Extended Bose–Hubbard model on the body-centred cubic lattice at fixed chemical potential: moment bootstrap

Each site of the infinite body-centred cubic lattice holds any number of bosons, n = b†b. A site has 8 neighbours.
H = −Σ_⟨ij⟩ (b_i†b_j + h.c.) + 3 Σ_⟨ij⟩ n_i n_j + 15 Σ n_i(n_i − 1) − 16 Σ n_i.
Bound e, the lowest energy per site over all particle numbers.

Bounds and proved ranges are rounded outwards (lower ends down, upper ends up). Gaps come from the rounded bounds.

For a first lower bound, dropping (b_i − b_j)†(b_i − b_j) ≥ 0 and n_i n_j ≥ 0 from every bond leaves 15n(n − 1) − 24n on each site. For n = 0, 1, 2, … this convex function starts 0, −24, −18, 18, so e ≥ −24.

Trial states give the upper bounds −8.18 from a mean-field product with ⟨n⟩ = 0.18 to 1.00 and |⟨b⟩| = 0.41 to 0.52; −8.24 from a product of clusters of 4 sites.

The bootstrap works with the moments of a large periodic lattice's ground state, which stays a ground state when averaged over the space group, complex conjugation and the global phase. Let 1 be a neighbour of site 0, and average over the choices. Then
e = −16⟨n⟩ + 15⟨b†²b²⟩ − 8⟨b₀†b₁⟩ + 12⟨n₀n₁⟩.
Minimizing this under constraints that the ground state obeys gives a lower bound. For any operators O, the matrix ⟨O†O′⟩ is positive (positivity), and ⟨[H, O]⟩ = 0 (stationarity). As no O can lower the energy, the matrix G(O, O′) = ½⟨O†[H, O′] + O′†[H, O]⟩ is positive too (stability). For example,
G(b, b) = 16⟨n⟩ − 30⟨b†²b²⟩ + 8⟨b₀†b₁⟩ − 24⟨n₀n₁⟩
G(b†, b†) = −16 + 68⟨n⟩ + 30⟨b†²b²⟩ − 8⟨b₀†b₁⟩ + 24⟨n₀n₁⟩
G(n, n) = 8⟨b₀†b₁⟩
G(b², b²) = 2⟨b†²b²⟩ − 60⟨b†³b³⟩ + 16⟨b₀†²b₀b₁⟩ − 48⟨b₀†²b₁†b₀²b₁⟩
G(b†b², b†b²) = −14⟨b†²b²⟩ − 74⟨b†³b³⟩ − 30⟨b†⁴b⁴⟩ + 16⟨b₀†²b₀b₁⟩ − 24⟨b₀†²b₁†b₀²b₁⟩ + 8⟨b₀†³b₀²b₁⟩ − 24⟨b₀†³b₁†b₀³b₁⟩
G(b†², b†²) = −4 + 448⟨n⟩ + 358⟨b†²b²⟩ + 60⟨b†³b³⟩ − 32⟨b₀†b₁⟩ + 192⟨n₀n₁⟩ − 16⟨b₀†²b₀b₁⟩ + 48⟨b₀†²b₁†b₀²b₁⟩
G(b, b†b²) = −14⟨b†²b²⟩ − 30⟨b†³b³⟩ + 8⟨b₀†²b₀b₁⟩ − 24⟨b₀†²b₁†b₀²b₁⟩

The first rung is positivity for the operators 1, b₀², b₀³, and b, b† and n on site 0 and its 8 neighbours. Later rungs add stationarity and stability, which grow with the moments in use, and these groups of operators with their adjoints (not counting any that the first rung has):
hops (16 operators): b_i†b_j, n_j on bonds at site 0
cubics (82 operators): b_i, n_i b_i, n_i b_j, b_i†b_j² on the hops' bonds
pairs (33 operators): b_i², b_i b_j there
quartics (49 operators): b_i†²b_i², b_i†²b_i b_j, n_i n_j there
integers: ⟨O†(n₀ − m)(n₀ − m − 1)O′⟩ is positive, for m = 0…3 and O of degree 2 or less
Each dual certificate is checked in interval arithmetic. Its residual is controlled by a priori bounds ⟨b†ᵏbᵏ⟩ ≤ 1.8, 1.5, 0.63, 0.40, … for k = 1, 2, …, which follow from G(bᵏ, bᵏ) ≥ 0.

Each row keeps the earlier constraints. Where there was a choice, the first column shows the gap that each candidate would leave, and the best was taken. Gaps to −8.24 are relative to the size of the best trial state's hopping energy, which is 1.87.
gap if added | added | moments | largest matrix | e ≥ | gap | seconds (other candidates excluded)
– | first rung | 11 | 10 | −13.51 | 282% | 0.03
– | stationarity and stability | 30 | 10 | −13.51 | 282% | 0.03
hops 99%, cubics 98%, pairs 282%, quartics 281%, integers 281% | cubics | 84 | 50 | −10.08 | 98% | 0.1
hops 68%, pairs 96%, quartics 81%, integers 98% | hops | 157 | 50 | −9.51 | 68% | 0.3
pairs 65%, quartics 59%, integers 66% | quartics | 930 | 75 | −9.34 | 59% | 6
pairs 57%, integers 55% | integers | 930 | 75 | −9.27 | 55% | 6
– | pairs | 930 | 75 | −9.25 | 54% | 8
The last rung has 34 stationarity equations. Its gap is 76% without hops, 74% without stability, 65% without quartics, 57% without integers, 55% without pairs, 55% without cubics and still 54% without stationarity.

Some optimal moments of the first and last rungs follow. They are uncertified, and quantities at an optimum use their unrounded values. Extremizing a moment on the last rung, with the energy held below the best trial state's, proves a range for it. A dash marks a first-rung moment that isn't in e, or a range that wasn't calculated.
moment | first rung | last rung | proved range
⟨n⟩ | 0.75 | 0.63 | 0.47 to 0.79
⟨b†²b²⟩ | 0.00 | 0.05 | −0.01 to 0.12
⟨b₀†b₁⟩ | 0.75 | 0.37 | 0.03 to 0.53
⟨n₀n₁⟩ | 0.375 | 0.247 | –
⟨b†³b³⟩ | – | 0.001 | –
At the last optimum, G(b, b†b²)² ≤ G(b, b) G(b†b², b†b²) reads 0.295² ≤ 5.49 × 0.415. The density is strictly between 0 and 1, which excludes a Mott insulator of integer filling. In all, −9.25 ≤ e ≤ −8.24.

With stationarity, stability, cubics, hops and quartics added, at other chemical potentials:
coefficient of Σ n | e ≥ | trial state's e | ⟨n⟩
−1 | −1.67 | −1.20 | 0.18 to 0.51
−17/2 | −5.03 | −4.29 | 0.37 to 0.66
−47/2 | −14.77 | −13.50 | 0.59 to 0.97
−31 | −21.24 | −20.06 | 0.75 to 1.08